Onsager's lower bound for Rn³⁶⁺

Rn³⁶⁺ (tin-like radon) has 50 electrons and a fixed nucleus, with H = Σᵢ(−½∇ᵢ² − 86/rᵢ) + W (continuum, nonrelativistic, atomic units), where W sums 1/rᵢⱼ over 1225 pairs. Bound its lowest energy E by replacing W with a one-electron potential.

Bounds are rounded outwards (lower ones down, upper ones up). Gaps and percentages come from the printed numbers.

The Hartree–Fock determinant [Kr] 4d¹⁰ 4f⁴ ⁵I gives E ≤ −21155. Its repulsion, 5310, is a spherical Hartree energy of 5644 less X = 334 for exchange and self-interaction. Dropping W leaves hydrogenic shells with 2, 8, 18 and 22 electrons, so E ≥ −86²(2/2 + 8/8 + 18/18 + 22/32) ≥ −27273.

Smear each electron into a unit cloud ∝ exp(−|x − xᵢ|²/s²). By Newton's theorem two clouds repel by at most 1/rᵢⱼ, and the 50 clouds minus any screening charge σ have positive Coulomb energy, a square that we drop. If σ is a sum of Gaussians with charges q and radii a,

W ≥ Σᵢu(rᵢ) − D,  u(r) = Σq erf(r/√(a² + s²))/r − 1/(√(2π)s),  D = ΣΣqq′/√(π(a² + a′²)).

The electrons are now independent, so E is at least the sum of the 50 lowest levels of −½∇² − 86/r + u, less D. One Gaussian, with q = 43.3, a = 0.15 and s = 0.044, makes u = 43.3 erf(r/√0.024436)/r − 1/(0.044√(2π)) and D = 43.3²/(0.15√(2π)) ≤ 4986.49. Sturm counts bound the levels from below, per electron: 1s² −3396.23, 2s² −643.22, 2p⁶ −637.21, 3s² −194.85, 3p⁶ −187.00, 3d¹⁰ −169.13, 4s² −93.95, 4p⁶ −90.08, 4d¹⁰ −81.94, 4f⁴ −69.02, so E ≥ −16929.02 − 4986.49 ≥ −21916.

Mean radii run from 0.018 to 0.38, so let each electron take, at each r, the allowed s that makes u largest. Each row refits the parameters (the first four rows start from the later ones), and its gap is measured from −21155.

Gaussians in σ | total charge | allowed widths | E ≥ | gap | gap/X | seconds
1 | 43.3 | 0.044 | −21916 | 761 | 2.28 | 0.7
3 | 50.1 | 0.038 | −21717 | 562 | 1.68 | 0.7
4 | 50.1 | 0.023, 0.068 | −21554 | 399 | 1.19 | 1
4 | 50.13 | 0.02, 0.043, 0.099 | −21511 | 356 | 1.07 | 1
1 | 42.3 | all | −21768 | 613 | 1.84 | 0.5
2 | 48.6 | all | −21498 | 343 | 1.03 | 0.6
3 | 49.7 | all | −21473 | 318 | 0.952 | 1
4 | 49.8 | all | −21471 | 316 | 0.946 | 2

Of the first row's gap, more Gaussians alone remove 26%, free widths alone 19%, and both 58%.

With the single width 0.038, (q, a) = (5.5, 0.048), (16.2, 0.11), (28.4, 0.3) gives D ≤ 5318.34 and, per electron, the lower bounds 1s² −3349.18, 2s² −622.62, 2p⁶ −610.45, 3s² −193.25, 3p⁶ −184.98, 3d¹⁰ −166.53, 4s² −84.72, 4p⁶ −80.79, 4d¹⁰ −72.80, 4f⁴ −62.09, so E ≥ −16398.52 − 5318.34 ≥ −21717.

The last row's (q, a) = (1.6, 0.017), (5.7, 0.047), (16, 0.12), (26.5, 0.31) gives D ≤ 5470.38 (the unrounded sum of self-energies near 60.1, 276, 851, 904 and cross terms near 206, 238, 154, 799, 544, 1439). At a few radii, with one term for each Gaussian and the smeared electron's self-energy last, adding the terms as rounded:

r | best s | u(r) | screened charge 86 − ru
0.01 | 0.012 | 81 + 131 + 149 + 96 − 33 = 424 | 81.8
0.02 | 0.015 | 63 + 124 + 148 + 96 − 27 = 404 | 77.9
0.05 | 0.023 | 31.6 + 93.9 + 139.9 + 95.4 − 17.3 = 343.5 | 68.8
0.1 | 0.037 | 16.0 + 56.0 + 118.4 + 92.6 − 10.8 = 272.2 | 58.8
0.2 | 0.065 | 8.0 + 28.5 + 76.9 + 83.2 − 6.1 = 190.5 | 47.9
0.5 | 0.16 | 3.20 + 11.40 + 31.99 + 50.74 − 2.49 = 94.84 | 38.6
1 | 0.41 | 1.60 + 5.70 + 15.99 + 26.34 − 0.97 = 48.66 | 37.3

Its lowest levels, beside those of the bare nucleus:

subshell | electrons | −86²/2n² | level ≥ | running sum
1s | 2 | −3698 | −3289.76 | −6579.52
2s | 2 | −925 | −610.58 | −7800.68
2p | 6 | −925 | −592.88 | −11357.96
3s | 2 | −411 | −189.91 | −11737.78
3p | 6 | −411 | −181.19 | −12824.92
3d | 10 | −411 | −164.55 | −14470.42
4s | 2 | −231 | −79.76 | −14629.94
4p | 6 | −231 | −75.73 | −15084.32
4d | 10 | −231 | −68.22 | −15766.52
4f | 4 | −231 | −58.33 | −15999.84

So E ≥ −15999.84 − 5470.38 ≥ −21471, and the gap of 316 is 1.5% of the upper bound's size and 6.0% of the repulsion. Deleting each Gaussian in turn, without refitting, costs 62, 332, 1023 and 970.

Evaluating each step in the determinant splits the gap (uncertified):

source | first row | last row
smearing | 328.1 | 139.4
square: clouds about their spherical mean | 235.9 | 173.4
square: that mean minus σ | 174.3 | 0.3
the rest: orbital relaxation, mesh and rounding | 22.7 | 2.9

The hole energy, u minus the potential of σ, stands in for exchange. Per electron:

orbital | ⟨r⟩ | s there | exchange | hole energy | ratio
1s | 0.018 | 0.014 | −30.2 | −45.6 | 1.5
2s | 0.074 | 0.030 | −12.6 | −21.7 | 1.7
2p | 0.062 | 0.027 | −12.5 | −24.2 | 1.9
3s | 0.18 | 0.059 | −6.25 | −11.4 | 1.8
3p | 0.17 | 0.056 | −6.11 | −12.0 | 2.0
3d | 0.15 | 0.050 | −5.97 | −12.8 | 2.1
4s | 0.38 | 0.12 | −3.26 | −6.03 | 1.8
4p | 0.37 | 0.11 | −3.10 | −6.14 | 2.0
4d | 0.37 | 0.11 | −2.76 | −6.19 | 2.2
4f | 0.34 | 0.11 | −2.80 | −6.20 | 2.2

Summed over the determinant's electrons, hole energies overshoot exchange by 31, 88, 114 and 72 in shells n = 1, 2, 3 and 4. The gap is 5.6 times the 4f orbital's binding energy, 56.2, far too coarse for ionization energies.